A random-field ferromagnet on the square lattice, repeating every 25 sites

The infinite square lattice consists of the integer points (x, y), with metric R² = x² + y². Spins σ = ±1 have H = −Σ J σσ′ − Σ η σ, with bonds on the pairs at R² = 1. The couplings have periods (5,0) and (0,5). Counting x from 0 along each row, the rows y = 0 to 4 of a cell are abcde, fghij, klmno, pqrst, uvwxy. Two letters name a bond, which may cross into the next cell. Unless listed, J = 1 and η = 0.

Sample 1: η = −2 on t, v; η = 2 on h, r; η = −3 on a, b, i, m, o; η = 3 on k; η = 4 on l, n, s.
Sample 2: η = −1 on i, w; η = 1 on a, f; η = −2 on s, y; η = −3 on h, m; η = 3 on g.
Sample 3: η = −1 on h, o; η = 1 on s; η = −2 on n; η = 2 on e, g, i, p, q; η = −3 on a, c; η = 3 on l, m, w; η = −4 on b, d, j, v, y; η = 4 on t.
Sample 4: η = −1 on g, m, s; η = 1 on o; η = −2 on l, p, r, v, w; η = 2 on c, e, u; η = −3 on k; η = 3 on i, x; η = −4 on t, y; η = 4 on f.

Bound each sample's ground-state energy per cell, E₀, over all configurations of the infinite lattice.

Per cell, E = −S + 2W, where S is the sum of the strengths |J| and |η|, and W is that sum over the broken (positive) terms. A path of bonds between opposite fields, written [a…b], must break a bond or an end's field. If such paths are weighted so that those through each term add to at most its strength, their total weight is at most W. Those tried here repeat no letter and have at most 6 terms.

Sample 1 has S = 88. Its shortest candidates have 3 terms ([hi], [hm], [in], [ko], [lm], [mn], [mr], [no], [st]), and the best weights give W ≥ 8. Breaking hi, in, ko, no, st, m in every cell (a single letter is a field) would pay for these, but gives [afk] no break. Allowing up to 4, 5 terms (28, 92 candidates) gives 14, 16.
The certificate puts weight 1 on [hi], [in], [ko], [lm], [mn], [no], [st], [afk], [bgl], [bch], [lqv], [mrs], [rwv], [aupk], [idxs], [rqpt]. So E₀ ≥ −88 + 2·16 = −56.
Setting σ = +1 only on k, l, n, r, s breaks fk, gl, in, ko, kp, lm, lq, mn, mr, no, qr, rw, st, sx, h, so W = 16 and E₀ = −56. The shortest paths proved 50% of W.

Sample 2 has S = 67. Its shortest candidate has 3 terms ([gh]), and the best weights give W ≥ 1. Breaking gh in every cell would pay for it, but gives [auy] no break. Allowing up to 4, 5 terms (8, 31 candidates) gives 4, 5.
The certificate puts weight 1 on [gh], [auy], [fji], [glm], [gbch]. So E₀ ≥ −67 + 2·5 = −57.
Setting σ = −1 on the whole cell breaks a, f, g, so W = 5 and E₀ = −57. The shortest paths proved 20% of W.

Sample 3 has S = 104. Its shortest candidates have 3 terms ([ae], [bg], [cw], [de], [di], [ej], [ey], [gh], [hi], [hm], [ij], [in], [mn], [ns], [ot], [qv], [ty], [vw]), and the best weights give W ≥ 13. Breaking bg, cw, ot, qv, ty, vw, e, h, i, n in every cell would pay for these, but gives [afg] no break. Allowing up to 4, 5 terms (61, 216 candidates) gives 19, 20.
The certificate puts weight 1 on [ae], [bg], [cw], [di], [de], [hm], [ij], [mn], [ns], [ot], [qv], [ty], [vw], [afg], [puv], [wxy], [chgl], [dxst], [jokl], [jfkp]. So E₀ ≥ −104 + 2·20 = −64.
Setting σ = +1 only on l, m, p, q, r, s, t, w breaks cw, gl, hm, kl, kp, mn, ns, ot, pu, qv, sx, ty, vw, wx, e, g, i, so W = 20 and E₀ = −64. The shortest paths proved 65% of W.

Sample 4 has S = 91. Its shortest candidates have 3 terms ([cw], [ey], [fg], [fk], [ko], [ot], [pu], [sx], [uv], [uy], [wx], [xy]), and the best weights give W ≥ 10. Breaking cw, ey, fg, fk, sx, wx, xy, o, u in every cell would pay for these, but gives [chm] no break. Allowing up to 4, 5 terms (42, 159 candidates) gives 13, 16.
The certificate puts weight 1 on [cw], [ey], [fk], [ot], [uv], [uy], [wx], [xy], [cbv], [fgl], [ins], [ihm], [tsx], [eaup], [fabg], [ijok]. So E₀ ≥ −91 + 2·16 = −59.
Setting σ = +1 only on a, b, c, d, e, f, g, h, i, j, u, x breaks bv, cw, ey, fk, gl, hm, in, jo, pu, sx, uv, uy, wx, xy, g, o, so W = 16 and E₀ = −59. The shortest paths proved 63% of W.

All this took 0.2 s, with the cell's paths already listed.